Electrons at fillings 1/7, 2/7 and 1/2 of graphene's N = 2 Landau level, above a metal gate

Spin-polarized electrons on the infinite plane are confined to graphene's N = 2 Landau level, with ν particles per flux quantum. Lengths are in magnetic lengths ℓ, and energies in e²/ℓ. A metal plane at distance 6 gives each charge an opposite image. The pair potential is v(r) = 1/r − 1/√(r² + 144), with transform v̂(k) = 2π(1 − exp(−12k))/k. The level's form factor is F = 1 − (3/4)x + (1/16)x², with x = k². We bound ε, the least interaction energy per particle less the uniform mean field, in this projected model.

Bounds are rounded outwards: lower ones and their terms down, and upper ones (the trial states' energies) up. Gaps and percentages come from the printed numbers.

The guiding centres Rⱼ have a structure factor s = ⟨|Σⱼ exp(ik·Rⱼ)|²⟩/N ≥ 0, averaged over angles and without the mean density's peak. Write x = k² and [f] = ∫s f exp(−x/2) dx. A particle has on average aₘ = 2ν − 2(−1)ᵐ + [Lₘ] ≥ 0 partners of relative angular momentum m, with Laguerre's Lₘ(x). The statistics make aₘ = 0 for even m. With U = (1 − (3/4)x + (1/16)x²)² v̂/(4π), ε = ε₀ + [U]/2, where ε₀ = −½∫U exp(−x/2) dx = −0.31437, rounded down. Since s ≥ 0, any W ≤ U has [W] ≤ [U]. A certificate is a W whose moment the constraints bound from below. Interval arithmetic proves each inequality for all x > 0.

Those are the pair constraints. For three-fermion operators O, ⟨O†O + OO†⟩ ≥ 0 gives matrix conditions on the same unknowns. T2 is for a pair with odd m and a hole with angular momentum j about it, up to some m + j. Its diagonal is aₘ/4 + [ψ] ≥ 1, where ψ = 2(i!/(i + l)!) xˡ Lᵢ⁽ˡ⁾(x)² exp(−x/2), i = min(m, j) and l = |m − j|. T1 is for three particles, up to some total angular momentum, and starts with 3a₁ + a₃ ≥ 16 − 16/(3ν).

ν = 1/7.
W = 0.153L₀ + 0.059L₁ + 0.084L₂ + 0.066L₃ + 0.034L₄ + 0.009L₅ = 0.405 − 0.606x + 0.576x²/2 − 0.292x³/6 + 0.079x⁴/24 − 0.009x⁵/120 ≤ U

x | 0.5 | 1.3 | 2 | 5.1 | 7 | 13.1
U | 0.2901 | 0.0075 | 0.0221 | 0.3185 | 0.2665 | 0.4990
W | 0.1681 | 0.0061 | 0.0059 | 0.3177 | 0.2251 | 0.4879

So [W] = 0.274 − 0.81ν + 0.059a₁ + 0.066a₃ + 0.009a₅, and ε ≥ −0.31437 + 0.07914 = −0.23523.

ν = 2/7.
W = 0.0711L₀ + 0.046L₂ + 0.0411L₃ + 0.0212L₄ + 0.0031L₅ = 0.1825 − 0.3156x + 0.3275x²/2 − 0.1569x³/6 + 0.0367x⁴/24 − 0.0031x⁵/120 ≤ U

x | 0.5 | 1 | 1.8 | 4 | 6.7 | 10 | 15.5
U | 0.2901 | 0.0488 | 0.0081 | 0.2500 | 0.2872 | 0.0099 | 2.448
W | 0.0625 | 0.0060 | 0.0080 | 0.2315 | 0.2864 | −0.0402 | 2.404

So [W] = 0.1882 − 0.365ν + 0.0411a₃ + 0.0031a₅, and ε ≥ −0.31437 + 0.04195 = −0.27242.

ν = 1/2. Use T2 for m = 1 and j = 1, with ψ = 2(1 − x)² exp(−x/2). The optimum with pair constraints alone violates it, with a₁/4 + [ψ] = 0.875.
W = 0.1042L₀ + 0.110375L₁ + 0.0641L₂ + 0.0301L₃ + 0.0124L₄ − 0.0003L₆ + 0.1331ψ = 0.320875 − 0.376675x + 0.2243x²/2 − 0.0737x³/6 + 0.0079x⁴/24 + 0.0018x⁵/120 − 0.0003x⁶/720 + 0.1331ψ ≤ U

x | 0.5 | 1 | 1.4 | 2 | 2.7 | 4 | 7 | 9.9
U | 0.2901 | 0.0488 | 0.0022 | 0.0221 | 0.0986 | 0.2500 | 0.2665 | 0.0142
W | 0.2109 | 0.0444 | 0.0021 | 0.0215 | 0.0986 | 0.2446 | 0.2491 | 0.0106

So [W] ≥ 0.02914 + 0.0044a₃ + 0.1331(a₁/4 + [ψ] − 1) + 0.0257(3a₁ + a₃ − 16/3), and ε ≥ −0.31437 + 0.01457 = −0.29980.

Upper bounds come from Hartree–Fock states. Uniform occupation gives νε₀, and each density wave adds its direct energy less its exchange. One crystal with nearly the same aₘ as another is left out.

State | ν = 1/7 | ν = 2/7 | ν = 1/2
uniform occupation | −0.0449 | −0.0898 | −0.1571
stripes | −0.1726 (period 6) | −0.2196 (period 5.5) | −0.2575 (period 5.6)
triangular Wigner crystal | −0.2102 | −0.2276 | −0.2324
triangular crystal of 2-particle bubbles | −0.1425 | −0.2354 | −0.2542
triangular crystal of 3-particle bubbles | – | −0.1945 | −0.2557
triangular crystal of 4-particle bubbles | – | −0.1455 | −0.2476

Optimized lower bounds follow, first from the pair constraints up to a given m, and last with one group of them left out.

Constraints | ν = 1/7 | ν = 2/7 | ν = 1/2 | Time
s ≥ 0 alone | −0.3144 | −0.3144 | −0.3144 | –
m ≤ 1 | −0.3144 | −0.3144 | −0.3144 | 0.03 s
m ≤ 3 | −0.2853 | −0.2993 | −0.3132 | 0.03 s
m ≤ 5 | −0.2342 | −0.2722 | −0.3078 | 0.06 s
m ≤ 7 | −0.2249 | −0.2722 | −0.3057 | 0.06 s
m ≤ 11 | −0.2219 | −0.2719 | −0.3057 | 0.09 s
m ≤ 15 | −0.2219 | −0.2715 | −0.3055 | 0.2 s
m ≤ 19 | −0.2218 | −0.2714 | −0.3055 | 0.1 s
pairs and T1 to 15 | −0.2218 | −0.2714 | −0.2902 | 0.2 s
pairs and T2 to 4 | −0.2218 | −0.2714 | −0.2994 | 0.1 s
pairs and T2 to 10 | −0.2218 | −0.2682 | −0.2882 | 0.3 s
pairs and T1 to 15 and T2 to 16 | −0.2215 | −0.2632 | −0.2850 | 1.2 s
m ≤ 19 without the statistics' zeros | −0.2218 | −0.2719 | −0.3068 | –
m ≤ 19 without aₘ ≥ 0 | −0.3119 | −0.3123 | −0.3130 | –

With gaps relative to the best trial state's gain over uniform occupation:
At ν = 1/7, −0.2215 ≤ ε ≤ −0.2102 (6.8%); T1 and T2 close 2.6% of the gap that pairs leave.
At ν = 2/7, −0.2632 ≤ ε ≤ −0.2354 (19%); T1 and T2 close 23% of the gap that pairs leave.
At ν = 1/2, −0.2850 ≤ ε ≤ −0.2575 (27%); T1 and T2 close 43% of the gap that pairs leave.

The first amplitudes at the relaxations' optima are uncertified, and 0 means under 0.0005.

m | 1 | 3 | 5 | 7
pseudopotential Vₘ | 0.320 | 0.268 | 0.168 | 0.124
ν = 1/7: aₘ with pair constraints | 0 | 0 | 0 | 0
with T1 and T2 | 0 | 0 | 0 | 0
in the best trial state | 0 | 0.01 | 0.10 | 0.39
ν = 2/7: aₘ with pair constraints | 0.42 | 0 | 0 | 5.54
with T1 and T2 | 0.51 | 0 | 1.27 | 1.45
in the best trial state | 1.01 | 0.14 | 0.59 | 1.18
ν = 1/2: aₘ with pair constraints | 1.83 | 0 | 2.96 | 3.82
with T1 and T2 | 1.66 | 0.75 | 2.96 | 1.81
in the best trial state | 1.77 | 1.32 | 1.85 | 2.26